Temple and Lehmann bounds for a sum of inverse powers in the s wave

In the continuum in three dimensions, H = −∇² + V(r) (ħ = 1, mass ½), with V(r) = −4/√r + 2/r. Bound the lowest level E with ℓ = 0, using N-term polynomials in r times r e^(−0.4r) or in r² times r e^(−0.07r²) as reduced radial functions. Errors are relative to the binding energy.

Bounds are rounded outwards (lower ones down, upper ones up), and Temple's parameter ρ is rounded down. Errors and the gap come from the printed numbers.

Temple's bound, E ≥ ⟨H⟩ − σ²/(ρ − ⟨H⟩) with σ² = ⟨H²⟩ − ⟨H⟩², follows from (H − E)(H − ρ) ≥ 0. It needs a ρ above ⟨H⟩ and no higher than the rest of this sector's spectrum. Interval arithmetic shows V ≥ −1.0355 − 0.00043659/sinh²(0.21r) − 1.005039 sech²(0.21r). That Pöschl–Teller potential, a constant plus α²s(s − 1)/sinh²(αr) − α²b(b + 1) sech²(αr) with α = 0.21, s = 0.99 and b = 4.3, adds −α²(b − s − 2n)² to that constant for n nodes. It therefore has its second level at −1.0355 − (0.21·1.31)² ≈ −1.1112, so take ρ = −1.12. For reference, node counting gives −1.45298836 < E < −1.45298835. The tables give the N-term Ritz upper bound, that state's variance and Temple bound, and Lehmann's lower bound. Brackets give errors from the middle of the node count's interval.

For u = r e^(−0.4r), Hu/u = 2.8/r − 4/√r − 0.16. ⟨1/r⟩ = 2/5 = 0.4 and ⟨1/√r⟩ = 3√5 √π/20 ≈ 0.5944991, so ⟨H⟩ ≈ −1.4179964. The square is 7.84/r² − 22.4/r^(3/2) + 15.104/r + 1.28/√r + 0.0256, so ⟨H²⟩ ≈ 2.5088000 − 7.1022825 + 6.0416000 + 0.7609588 + 0.0256000 ≈ 2.2346763 and σ² ≈ 0.223963. Temple subtracts 0.223963/0.297996 ≈ 0.7516.
With u normalized and ru added, the matrices of 1, H and H² are S ≈ [[1, 3.75], [3.75, 18.75]], H ≈ [[−1.418, −5.23124], [−5.23124, −24.0117]] and G ≈ [[2.23468, 7.13535], [7.13535, 31.6908]]. From the unrounded entries, Ritz's equation is λ² + 2.42449λ + 1.42562 ≈ 0. Lehmann's bound, the best Temple bound in the span, is the root below ρ of det(G − ρH − λ(H − ρS)), here λ² − 4.48437λ − 8.87259 ≈ 0.
N | Ritz | its σ² | its Temple bound | Lehmann
1 | −1.4179 (2.4%) | 0.224 | −2.17 (49%) | −2.17 (49%)
2 | −1.421 (2.2%) | 0.321 | −2.49 (71%) | −1.487 (2.3%)
3 | −1.436 (1.2%) | 0.126 | −1.84 (27%) | −1.467 (0.96%)
4 | −1.4488 (0.29%) | 0.0306 | −1.542 (6.1%) | −1.4619 (0.61%)
6 | −1.452955 (0.0023%) | 0.000721 | −1.4552 (0.15%) | −1.4543 (0.090%)
8 | −1.4529802 (0.00056%) | 0.000503 | −1.4545 (0.10%) | −1.4542 (0.083%)
At N = 8 (0.1 s), the Ritz state's innermost 1% of probability carries 96% of σ², and its outermost 1% carries 1%. The node count's ρ = −1.084 would take Lehmann's bound to −1.45327 (0.019%).

For u = r e^(−0.07r²), Hu/u = 2/r − 4/√r + 0.42 − 0.0196r². ⟨1/r⟩ = √14/(5√π) ≈ 0.4222008, ⟨1/√r⟩ ≈ 0.6256164 and ⟨r²⟩ = 75/7 ≈ 10.71429, so ⟨H⟩ ≈ −1.448064. The square is 4/r² − 16/r^(3/2) + 17.68/r − 3.36/√r + 0.1764 − 0.0784r + 0.1568r^(3/2) − 0.016464r² + 0.00038416r⁴, so ⟨H²⟩ ≈ 1.12000 − 5.06355 + 7.46451 − 2.10207 + 0.17640 − 0.23643 + 0.87586 − 0.17640 + 0.07350 ≈ 2.13182 and σ² ≈ 0.03493. Temple subtracts 0.03493/0.3281 ≈ 0.1065.
Adding r²u gives S ≈ [[1, 10.7143], [10.7143, 191.327]], H ≈ [[−1.44806, −15.562], [−15.562, −243.463]] and G ≈ [[2.13182, 22.6732], [22.6732, 322.352]]. From the unrounded entries, Ritz's equation is λ² + 2.444054λ + 1.442228 ≈ 0. Lehmann's is λ² + 1.983640λ + 0.6946985 ≈ 0.
N | Ritz | its σ² | its Temple bound | Lehmann
1 | −1.4480 (0.34%) | 0.0349 | −1.56 (7.4%) | −1.56 (7.4%)
2 | −1.4481 (0.34%) | 0.0341 | −1.553 (6.9%) | −1.530 (5.3%)
3 | −1.45205 (0.065%) | 0.0350 | −1.56 (7.4%) | −1.519 (4.5%)
4 | −1.45205 (0.065%) | 0.0349 | −1.56 (7.4%) | −1.504 (3.5%)
6 | −1.45213 (0.059%) | 0.0350 | −1.56 (7.4%) | −1.496 (3.0%)
8 | −1.45218 (0.056%) | 0.0343 | −1.56 (7.4%) | −1.494 (2.8%)
At N = 8 (0.2 s), the Ritz state's innermost 1% of probability carries 97% of σ², and its outermost 1% carries under 1%.

With ρ = −1.12, the tables give at best −1.4542 ≤ E ≤ −1.4529802, a gap of 0.084%.